Bounds on the charge dispersion of a superconducting island with Josephson energy −6 cos φ − 1.6 cos 4φ

A superconducting island has H = 4(n − g)² + V in units of its charging energy e²/2C, with V = −6 cos φ − 1.6 cos 4φ. The phase φ has period 2π, and n = −i d/dφ counts Cooper pairs, with no cut-off. The offset charge is g. Bound the charge dispersion, Δ, which is the ground energy at g = ½ minus that at g = 0.

Bounds, including derived ones, are rounded outwards (lower ones down, upper ones up). The relative width of Δ's interval comes from the printed numbers.

Gauging g away makes ψ periodic at g = 0 and antiperiodic at g = ½. Let E₀ be the lowest periodic level, and E₊ and E₋ the lowest even and odd antiperiodic ones, so that Δ = min(E₊, E₋) − E₀. In z = cos φ, V = −12.8z⁴ + 12.8z² − 6z − 1.6. Each of these states has the sign of a known function G, so μₜ = ∫zᵗ Gψ dφ are moments of a positive measure (Handy and Bessis). Write (H − E)Gh = GR, with primes for d/dz. Then ∫GRψ = 0 for h = zᵗ is their recursion, and their Hankel minors are nonnegative.
For E₀, with G = 1 and μ₀ = 1:
  R = (4z² − 4)h″ + 4zh′ + (−12.8z⁴ + 12.8z² − 6z − 1.6 − E)h
  −12.8μₜ₊₄ + 12.8μₜ₊₂ − 6μₜ₊₁ + [0.8(5t² − 2) − E]μₜ − 4t(t − 1)μₜ₋₂ = 0
  μ₄ = (−8 − 5E − 30μ₁ + 64μ₂)/64
  μ₅ = (12μ₁ − 5Eμ₁ − 30μ₂ + 64μ₃)/64
  μ₆ = (−48 − 5E − 30μ₁ + 136μ₂ − 5Eμ₂ − 30μ₃)/64
  μ₂μ₄ − μ₃² = (−8μ₂ − 5Eμ₂ − 30μ₁μ₂ + 64μ₂² − 64μ₃²)/64 ≥ 0
For E₊, with G = cos(φ/2) and μ₀ = 1:
  R = (4z² − 4)h″ + (8z − 4)h′ + (−12.8z⁴ + 12.8z² − 6z − 0.6 − E)h
  −12.8μₜ₊₄ + 12.8μₜ₊₂ − 6μₜ₊₁ + [0.2(20t² + 20t − 3) − E]μₜ − 4tμₜ₋₁ − 4t(t − 1)μₜ₋₂ = 0
  μ₄ = (−3 − 5E − 30μ₁ + 64μ₂)/64
  μ₅ = (−20 + 37μ₁ − 5Eμ₁ − 30μ₂ + 64μ₃)/64
  μ₆ = (−43 − 5E − 70μ₁ + 181μ₂ − 5Eμ₂ − 30μ₃)/64
  μ₂μ₄ − μ₃² = (−3μ₂ − 5Eμ₂ − 30μ₁μ₂ + 64μ₂² − 64μ₃²)/64 ≥ 0
For E₋, with G = sin(φ/2) and μ₀ = 1:
  R = (4z² − 4)h″ + (8z + 4)h′ + (−12.8z⁴ + 12.8z² − 6z − 0.6 − E)h
  −12.8μₜ₊₄ + 12.8μₜ₊₂ − 6μₜ₊₁ + [0.2(20t² + 20t − 3) − E]μₜ + 4tμₜ₋₁ − 4t(t − 1)μₜ₋₂ = 0
  μ₄ = (−3 − 5E − 30μ₁ + 64μ₂)/64
  μ₅ = (20 + 37μ₁ − 5Eμ₁ − 30μ₂ + 64μ₃)/64
  μ₆ = (−43 − 5E + 10μ₁ + 181μ₂ − 5Eμ₂ − 30μ₃)/64
  μ₂μ₄ − μ₃² = (−3μ₂ − 5Eμ₂ − 30μ₁μ₂ + 64μ₂² − 64μ₃²)/64 ≥ 0

An h with R > 0 contradicts this, and so excludes E. For G = 1 and E = −2.875,
  h = z⁸ + 0.7z⁷ + 0.6z⁶ + 9z⁵ + 13.4z⁴ − 1.5z³ + 10.6z² + 69.02z + 67.17
  h′ = 8z⁷ + 4.9z⁶ + 3.6z⁵ + 45z⁴ + 53.6z³ − 4.5z² + 21.2z + 69.02
  h″ = 56z⁶ + 29.4z⁵ + 18z⁴ + 180z³ + 160.8z² − 9z + 21.2
  R = −12.8z¹² − 8.96z¹¹ + 5.12z¹⁰ − 112.24z⁹ + 89.235z⁸ + 268.8925z⁷ − 154.995z⁶ − 189.181z⁵ + 87.589z⁴ + 43.9435z³ − 14.429z² − 2.9395z + 0.84175
R is positive for −1 < z < 1, with minimum 0.024 at z ≈ 0.265. As h > 0 too, the local energy E + R/h exceeds E, and E₀ > −2.875 (Barta).
For G = 1 and E = −2.864,
  h = −z⁸ − z⁷ − z⁶ − 10z⁵ − 15.3z⁴ + 1.5z³ − 12.34z² − 79.84z − 77.41
  h′ = −8z⁷ − 7z⁶ − 6z⁵ − 50z⁴ − 61.2z³ + 4.5z² − 24.68z − 79.84
  h″ = −56z⁶ − 42z⁵ − 30z⁴ − 200z³ − 183.6z² + 9z − 24.68
  R = 12.8z¹² + 12.8z¹¹ + 121.2z⁹ − 68.224z⁸ − 338.464z⁷ + 100.848z⁶ + 288.312z⁵ − 54.6432z⁴ − 92.016z³ + 9.55424z² + 8.18224z + 0.87376
R is positive for −1 < z < 1, with minimum 0.029 at z ≈ 0.939. Here h < 0, so the local energy E + R/h is below E, and E₀ < −2.864.
For G = cos(φ/2) and E = −2.8234,
  h = z⁸ − 0.5z⁶ + 5z⁵ + 12z⁴ + 0.83z³ − 1.52z² + 40.57z + 67.615
  h′ = 8z⁷ − 3z⁵ + 25z⁴ + 48z³ + 2.49z² − 3.04z + 40.57
  h″ = 56z⁶ − 15z⁴ + 100z³ + 144z² + 4.98z − 3.04
  R = −12.8z¹² + 19.2z¹⁰ − 70z⁹ + 130.2234z⁸ + 24.376z⁷ − 166.0557z⁶ + 42.445z⁵ + 56.7728z⁴ − 21.898578z³ − 3.767568z² + 1.313338z + 0.215191
R is positive for −1 < z < 1, with minimum 0.021 at z ≈ 0.797. Also h > 0, so E₊ > −2.8234.
For G = cos(φ/2) and E = −2.819,
  h = −z⁸ − 0.5z⁷ + 0.7z⁶ − 6z⁵ − 15z⁴ − 1.2z³ + 2z² − 50.96z − 84.52
  h′ = −8z⁷ − 3.5z⁶ + 4.2z⁵ − 30z⁴ − 60z³ − 3.6z² + 4z − 50.96
  h″ = −56z⁶ − 21z⁵ + 21z⁴ − 120z³ − 180z² − 7.2z + 4
  R = 12.8z¹² + 6.4z¹¹ − 21.76z¹⁰ + 76.4z⁹ − 86.259z⁸ − 146.7495z⁷ + 175.5533z⁶ + 60.814z⁵ − 82.629z⁴ − 4.5508z³ + 10.742z² − 0.84024z + 0.29012
R is positive for −1 < z < 1, with minimum 0.013 at z ≈ 0.594. Here h < 0, so the local energy E + R/h is below E, and E₊ < −2.819.
Together these prove 0.0406 < E₊ − E₀ < 0.056. The table has the best bounds found as more moments are used, each with an exactly checked h. Diagonalization guides the search for E.

moments up to | E₀ | E₊ | E₋ | Δ | seconds
z⁴ | [−7.7, 6.2] | [−6.7, 7.2] | [−6.7, 7.2] | ≤ 14.9 | 0.1
z⁶ | [−4.7, −1.0] | [−4.4, −1.1] | [0.9, 3.9] | ≤ 3.6 | 0.1
z⁸ | [−3.34, −2.2] | [−3.02, −2.52] | [1.9, 2.98] | ≤ 0.82 | 0.1
z¹⁰ | [−2.900, −2.839] | [−2.842, −2.799] | [2.524, 2.556] | ≤ 0.101 | 0.1
z¹² | [−2.8738, −2.8656] | [−2.8229, −2.8199] | [2.5366, 2.5435] | [0.0427, 0.0539] | 0.2
z¹⁶ | [−2.869712, −2.869691] | [−2.8215148, −2.8215087] | [2.540419, 2.540436] | [0.0481762, 0.0482033] | 0.3

The last interval for Δ has a width of 5.6×10⁻⁴ times its midpoint. At g = ½ the ground state is even about φ = 0 in this gauge, and the first excitation energy lies in [5.3619277, 5.3619508].

The same method gives Δ as the capacitance is scaled, with V and the unit of energy kept.

factor | Δ
0.5 | [0.4061759, 0.4061813]
1 | [0.0481762, 0.0482033]
2 | [0.00224408, 0.00224432]
3 | [0.0002032720, 0.0002032735]